The order of the low levels of two electrons on charges 3/2, 3/2, 3/2 and 1 (line, R = 1.5 bohr)

Two electrons move in the continuum around fixed point charges: X(1), X(2), X(3) and X(4) lie on a line in that order, with spacing R, where R = 1.5. In atomic units Ĥ = h₁ + h₂ + 1/r₁₂, with h = −∇²/2 − (3/2)/r_X(1) − (3/2)/r_X(2) − (3/2)/r_X(3) − 1/r_X(4). Energies omit the Coulomb energy among the centres, (3/2)/1.5 + 2·(9/4)/1.5 + (3/2)/3 + (9/4)/3 + (3/2)/4.5 ≈ 5.583. The point group is C∞v, of whose rotations about the z axis only multiples of 45° are used to sort the states. Levels are numbered 1¹Σ⁺, 2¹Σ⁺, … in each sector. How much of their order can be proved?

Bounds are rounded outwards (lower ones down, upper ones up). Gaps come from the printed numbers.

The states of h below −0.78 are counted by the eigenvalues above 1 of its Birman–Schwinger kernel. Expanding that in 1540 Sturmians, with a bound on the rest, shows that eigenvalue number 26 is at most 0.984, so there are only 25: 9×σ + 5×π + 2×δ + φ. Gaussian orbitals |i⟩ approximate those, and δ + 5×σ + 3×π more allow for correlation. Bounds on their residuals prove h ≥ Σ eᵢ|i⟩⟨i| − 0.78(1 − P), where P projects on all 38. These are the main ones used below, with their radius about the centre of charge, their mean inverse distance from each kind of centre (which shows where they sit) and their e:

orbital | √⟨r²⟩ | ⟨1/r_X(1)⟩ | ⟨1/r_X(2)⟩ | ⟨1/r_X(3)⟩ | ⟨1/r_X(4)⟩ | e
1σ | 1.19 | 0.63 | 1.34 | 0.99 | 0.42 | −3.584
2σ | 1.70 | 0.83 | 0.78 | 1.09 | 0.54 | −3.006
3σ | 2.10 | 1.09 | 0.86 | 0.60 | 0.52 | −2.379
1π | 1.93 | 0.45 | 0.65 | 0.58 | 0.37 | −1.922
4σ | 2.6 | 0.40 | 0.55 | 0.78 | 1.00 | −1.790
5σ | 2.6 | 0.39 | 0.53 | 0.47 | 0.33 | −1.533

Without repulsion a configuration has its bare energy, the sum of its e. A state with an electron outside P is only known to lie above −3.584 − 0.78 = −4.364, a ceiling on every bound from these orbitals. Bazley's projection restores part of the repulsion: by Cauchy–Schwarz, 1/r₁₂ is at least the operator that is (Q r₁₂ Q)⁻¹ on a set Q of configurations and 0 elsewhere, so that replacement lowers every level. Here Q holds all 1444 products, and the true Ĥ in the same space gives upper bounds (17 s). Each gap is relative to the level's distance below the one-electron ion at −3.578.

level | leading configuration (uncertified) | its bare energy | lower | upper | gap
1¹Σ⁺ | (1σ)² 91% | −3.584 − 3.584 = −7.168 | −6.416 | −6.379 | 1.3%
1³Σ⁺ | 1σ 2σ 98% | −3.584 − 3.006 = −6.590 | −6.116 | −6.102 | 0.55%
2¹Σ⁺ | 1σ 2σ 91% | −3.584 − 3.006 = −6.590 | −5.819 | −5.778 | 1.9%
3¹Σ⁺ | (2σ)² 56% | −3.006 − 3.006 = −6.012 | −5.481 | −5.444 | 2.0%
2³Σ⁺ | 1σ 3σ 97% | −3.584 − 2.379 = −5.963 | −5.477 | −5.460 | 0.90%
4¹Σ⁺ | 1σ 3σ 51% | −3.584 − 2.379 = −5.963 | −5.221 | −5.172 | 3.1%
1³Π | 1σ 1π 97% | −3.584 − 1.922 = −5.506 | −5.015 | −5.002 | 0.91%
3³Σ⁺ | 2σ 3σ 57% | −3.006 − 2.379 = −5.385 | −4.984 | −4.967 | 1.2%
1¹Π | 1σ 1π 92% | −3.584 − 1.922 = −5.506 | −4.945 | −4.922 | 1.7%
4³Σ⁺ | 1σ 4σ 57% | −3.584 − 1.790 = −5.374 | −4.924 | −4.905 | 1.4%
5¹Σ⁺ | 1σ 4σ 57% | −3.584 − 1.790 = −5.374 | −4.904 | −4.858 | 3.6%
5³Σ⁺ | 1σ 5σ 96% | −3.584 − 1.533 = −5.117 | −4.717 | −4.703 | 1.2%

The same calculation puts every other level at −4.702 or above, so exactly 5·1 + 1·2 + 5·3 + 1·6 = 28 states lie lower, counting each level's spin and spatial degeneracy. The proved order is 1¹Σ⁺ < 1³Σ⁺ < 2¹Σ⁺ < {3¹Σ⁺, 2³Σ⁺} < 4¹Σ⁺ < 1³Π < 3³Σ⁺ < {1¹Π, 4³Σ⁺} < 5¹Σ⁺ < 5³Σ⁺, with overlapping enclosures in braces. Repulsion puts 3³Σ⁺ below 1¹Π, although 2σ 3σ starts 0.121 above 1σ 1π.

Separate Temple–Lehmann bounds with correlated Gaussians narrow 1¹Σ⁺ to [−6.383303, −6.383143], 1³Σ⁺ to [−6.103164, −6.103030], 2¹Σ⁺ to [−5.7835, −5.7820], 3¹Σ⁺ to [−5.4509, −5.4479], 4¹Σ⁺ to [−5.1868, −5.1790] and 1³Π to [−5.004203, −5.003377]. That sharpens the order to 1¹Σ⁺ < 1³Σ⁺ < 2¹Σ⁺ < 2³Σ⁺ < 3¹Σ⁺ < 4¹Σ⁺ < 1³Π < 3³Σ⁺ < {1¹Π, 4³Σ⁺} < 5¹Σ⁺ < 5³Σ⁺.

Where one configuration makes up at least half of both a triplet and a singlet of the same symmetry, the best of these enclosures test Hund's rule. The means are those of the pure configuration in each spin:

configuration | levels | ⟨r₁₂⟩ | ⟨1/r₁₂⟩ | singlet − triplet | lower level
1σ 2σ | 1³Σ⁺, 2¹Σ⁺ | 2.29, 1.45 | 0.503, 0.925 | [0.319530, 0.321164] | triplet
1σ 3σ | 2³Σ⁺, 4¹Σ⁺ | 2.22, 2.06 | 0.520, 0.759 | [0.2732, 0.2980] | triplet
1σ 1π | 1³Π, 1¹Π | 2.21, 1.96 | 0.528, 0.658 | [0.058377, 0.082203] | triplet
1σ 4σ | 4³Σ⁺, 5¹Σ⁺ | 2.72, 2.67 | 0.451, 0.570 | [0.001, 0.066] | triplet